Exactly solvable pieces for the spin-1/2 Heisenberg model on the pendant-spin prismatic pentagonal lattice, J = (1/2, −1, 1/2, 1/2, −1)

Spins 1/2 sit on the infinite prismatic pentagonal lattice with one extra site hanging from every site. Its 2D cell has six sites (A, B1, B2, C1, C2, D), and B2(−1,0) is B2 shifted by (−1,0) cells. Each cell's eight bonds form five symmetry classes:
class 1, J₁ = 1/2: B1–B2, B1–B2(−1,0) (making chains)
class 2, J₂ = −1: A–B1, A–B2(0,−1) (making three-site paths)
class 3, J₃ = 1/2: A–A(1,0) (making chains)
class 4, J₄ = 1/2: B1–C1, B2–C2 (to the pendant sites, making dimers)
class 5, J₅ = −1: A–D (to the pendant sites, making dimers)
H = Σ J Sᵢ·Sⱼ counts each bond once, with ħ = 1. Bound the ground-state energy per site, e.

Decimal bounds are rounded outwards (lower ones down, upper ones up). Gaps and percentages come from the printed numbers.

Let cₖ be the mean of ⟨S·S⟩ over class k. The classes have 1/3, 1/3, 1/6, 1/3 and 1/6 bonds per site, so e = (1/6)c₁ − (1/3)c₂ + (1/12)c₃ + (1/6)c₄ − (1/6)c₅. An operator inequality on a small piece, averaged over its symmetry copies, constrains c₁, c₂, c₃, c₄ and c₅ in any state. Minimizing e under such constraints gives a lower bound. A piece's sites are numbered as listed, and a sum of spins shares its letter with its quantum number.

Single bonds allow −3/4 ≤ c₁, c₂, c₃, c₄, c₅ ≤ 1/4, so e ≥ −7/16, with the optimum c = (−3/4, 1/4, −3/4, −3/4, 1/4).

Stars.
(a) On the two-arm star {A, A(1,0), A(−1,0)}, K = S₂+S₃ and T = S₁+K give S₁·K = (1/2)T(T+1) − (1/2)K(K+1) − 3/8, with minimum −1 at (K, T) = (1, 1/2) (next 0 at (0, 1/2), then 1/2 at (1, 3/2)). Its two bonds of class 3 give 2c₃ ≥ −1, which the last optimum's −3/2 violates.
(b) The two-arm star {B1, B2, C1} has the levels of (a). Its bonds 1–2 (class 1) and 1–3 (class 4) give c₁ + c₄ ≥ −1, which the last optimum's −3/2 violates.
By c₂ ≤ 1/4, c₅ ≤ 1/4, (a) and (b), e = (1/3)(−c₂) + (1/6)(−c₅) + (1/24)(2c₃) + (1/6)(c₁ + c₄) ≥ −1/12 − 1/24 − 1/24 − 1/6 = −1/3, now at c = (−1/4, 1/4, −1/2, −3/4, 1/4).

Trial states give upper bounds.
Point the spins in a plane, with A at 0°, B1 at 0°, B2 at 120°, C1 at 180°, C2 at 300°, D at 0°, and turn them by 240° and 120° per cell along the two axes. Then c₁ = (1/4)cos 120°, c₂ = (1/4)cos 0°, c₃ = (1/4)cos 120°, c₄ = (1/4)cos 180° and c₅ = (1/4)cos 0°, so e ≤ −19/96 < −0.1979.
Put C1 and C2 down and A, B1, B2 and D up, reversing with each step along the first axis. Then 1 of 2, 0 of 2, 1 of 1, 2 of 2 and 0 of 1 bonds are antiparallel, so c = (0, 1/4, −1/4, −1/4, 1/4) and e ≤ −3/16 = −0.1875.
On each antiparallel bond of class 4, with i up and j down, now apply exp(−2iθ SˣᵢSʸⱼ), and write s = sin θ, u = cos θ. These gates commute, and a partner of spin S shortens a site's mean spin by u^(2S). Summing 2S over a site's partners gives m = 0 (A, D) and 1 (B1, B2, C1, C2). With g = uᵐ⁻¹, a gated bond's ⟨S·S⟩ is multiplied by gᵢgⱼ + s(gᵢ + gⱼ), and any other's by u^(2S) for each partner that its ends don't share:
  c₁ = 0
  c₂ = (1/4)u
  c₃ = −1/4
  c₄ = −1/4 − (1/2)s
  c₅ = 1/4
At s = 0.71, c ≈ (0, 0.1761, −0.25, −0.605, 0.25) and e ≤ −0.2220.
Or isolate the bond {A, D} and the bonds {B1, C1} and {B2, C2}, repeated in every cell. Rotation-averaged ground states make all other bonds vanish. So e ≤ (−1/4 − 2 × 3/8)/6 = −1/6 < −0.1666.

Each row keeps the pieces above it, except in the last column. Gaps run from the exact fractions above to the −0.2220 of the gated state, relative to its magnitude.
pieces added | inequalities kept for these pieces (the strongest for each left side) | e ≥ | gap | e ≥ from these and single bonds
single bonds | 10 | −0.4375 | 97% | −0.4375
stars | 21 | −0.3334 | 50% | −0.3334
Of the inequalities kept in all rows together, 19 aren't printed above, as no bound in the table needs them.

So −0.3334 ≤ e ≤ −0.2220. The gated state leaves slack 0.0739 in c₂ ≤ 1/4, 0 in c₅ ≤ 1/4, 0.5000 in (a) and 0.3950 in (b). Multiplied by 1/3, 1/6, 1/24 and 1/6, that is 22%, 0%, 19% and 59% of the gap of 0.1114. With e ≤ −0.2220, the inequalities above force c₂ ≥ −0.084; c₃ ≥ −0.500; c₅ ≥ −0.418.